Borromean windows of AABB and its parts, in soft-core wells

Particles move in the three-dimensional continuum at zero total momentum, with H = Σkᵢpᵢ² + gΣxᵢⱼ v(rᵢⱼ), p = −i∇ and v(r) = exp(−(r/0.5)²) − exp(−r²). Here k = ħ²/2m is 1/3 for A and 1 for B, and x is 0 for AA, 1 for AB and 0 for BB. Like particles are bosons. For AAB, ABB and AABB, numbered as written, bound the critical g above which H has negative spectrum. Which can be bound while none of their parts is?

Bounds are rounded outwards (lower ones down, upper ones up), which can only narrow a proved window. The table's ratios come from the printed bounds, and are also rounded outwards.

Counting nodes at zero energy shows that p² + gv first binds at g₀ ∈ [3.3324, 3.3325]. So a pair binds at g₀(kᵢ + kⱼ)/x, which is in [4.443, 4.444] for AB.
If the kinetic energy T is at least Σaᵢⱼpᵢⱼ², with each pᵢⱼ conjugate to rᵢⱼ, then H ≥ 0 for g ≤ g₀ min(a/x). The naive shares (kᵢ + kⱼ)/(number of bodies − 1) drop each pair's overall motion, and Hall and Post's (kᵢ + kⱼ)(mᵢ + mⱼ)/Σm do not. Better still, take a simplex with squared edges Dᵢⱼ, put (Dⱼₗ − Dᵢₗ)/2Dᵢⱼ of each spectator's pₗ into pᵢⱼ, match T whenever pᵢ = −pⱼ and the rest vanish, and tune D until a is nearly proportional to x. Shares and their equations are exact rationals, used unrounded, and decimals of a/x are rounded down. In the other direction, a trial state has negative energy above g = ⟨T⟩/⟨−Σxv⟩.

AAB. For AB, the naive a/x = 2/3 gives 2.221, and Hall and Post's 16/21 gives 2.538. Edges D₁₂ = 23 and D₁₃ = 21 give p₁₂ = (p₁ − p₂)/2 and p₁₃ = (p₁ − p₃)/2 − (1/21)p₂. Matching needs
a₁₂ + 0.5998 a₁₃ ≈ 0.6667
(1/4) a₁₂ + 1.2046 a₁₃ ≈ 1.333
so T ≈ 0.003225 p₁₂² + 1.106 (p₁₃² + p₂₃²). Now a/x ≥ 1.106, and nothing binds up to 3.685. A Gaussian with ⟨r²⟩ ≈ (4.03, 3.67) has ⟨T⟩ ≤ 1.357 and ⟨Σxv⟩ ≤ −0.2557, so its energy is negative from g = 5.308.

ABB. For AB, the naive a/x = 2/3 gives 2.221, and Hall and Post's 16/15 gives 3.554. Edges D₁₂ = 35 and D₂₃ = 61 give p₁₂ = (p₁ − p₂)/2 + (13/35)p₃ and p₂₃ = (p₂ − p₃)/2. Matching needs
1.0165 a₁₂ + (1/4) a₂₃ ≈ 1.333
1.5188 a₁₂ + a₂₃ ≈ 2
so T ≈ 1.309 (p₁₂² + p₁₃²) + 0.01260 p₂₃². Now a/x ≥ 1.308, and nothing binds up to 4.358. A Gaussian with ⟨r²⟩ ≈ (3.67, 6.42) has ⟨T⟩ ≤ 1.607 and ⟨Σxv⟩ ≤ −0.2557, so its energy is negative from g = 6.285.

AABB. For AB, the naive a/x = 4/9 gives 1.481, and Hall and Post's 2/3 gives 2.221. Edges D₁₂ = 69, D₁₃ = 82 and D₃₄ = 120 give p₁₂ = (p₁ − p₂)/2, p₁₃ = (p₁ − p₃)/2 + (13/164)p₂ + (19/82)p₄ and p₃₄ = (p₃ − p₄)/2. Matching needs
a₁₂ + 0.7081 a₁₃ ≈ 0.6667
(1/4) a₁₂ + 1.4308 a₁₃ + (1/4) a₃₄ ≈ 1.333
2.1416 a₁₃ + a₃₄ ≈ 2
so T ≈ 0.009558 p₁₂² + 0.9280 (p₁₃² + p₁₄² + p₂₃² + p₂₄²) + 0.01253 p₃₄². Now a/x ≥ 0.9280, and nothing binds up to 3.092. A Gaussian with ⟨r²⟩ ≈ (3.11, 3.67, 5.38) has ⟨T⟩ ≤ 2.286 and ⟨Σxv⟩ ≤ −0.5115, so its energy is negative from g = 4.470.

Sums of correlated Gaussians (their number and time in brackets) give upper bounds. A cluster also has negative spectrum once any part of it does, which gives the better upper bound 4.444 for ABB (from AB). The last column is the critical g relative to the g at which one of the cluster's pairs first binds, so it is at most 1.
cluster | critical g ≥ | ≤, small basis | ≤, large basis | ratio
AAB | 3.685 | 4.205 (8, 0.1 s) | 4.182 (32, 1.2 s) | [0.829, 0.942]
ABB | 4.358 | 4.463 (8, 0.1 s) | 4.448 (32, 0.9 s) | [0.980, 1.000]
AABB | 3.092 | 3.754 (10, 0.4 s) | 3.743 (48, 8.4 s) | [0.695, 0.843]
AAB is bound with no bound part for 4.182 < g ≤ 4.443. For ABB no window below the pair's 4.443 is proved. AABB has negative spectrum before any pair does, but AAB is only excluded up to 3.685, so which of them binds first is undecided.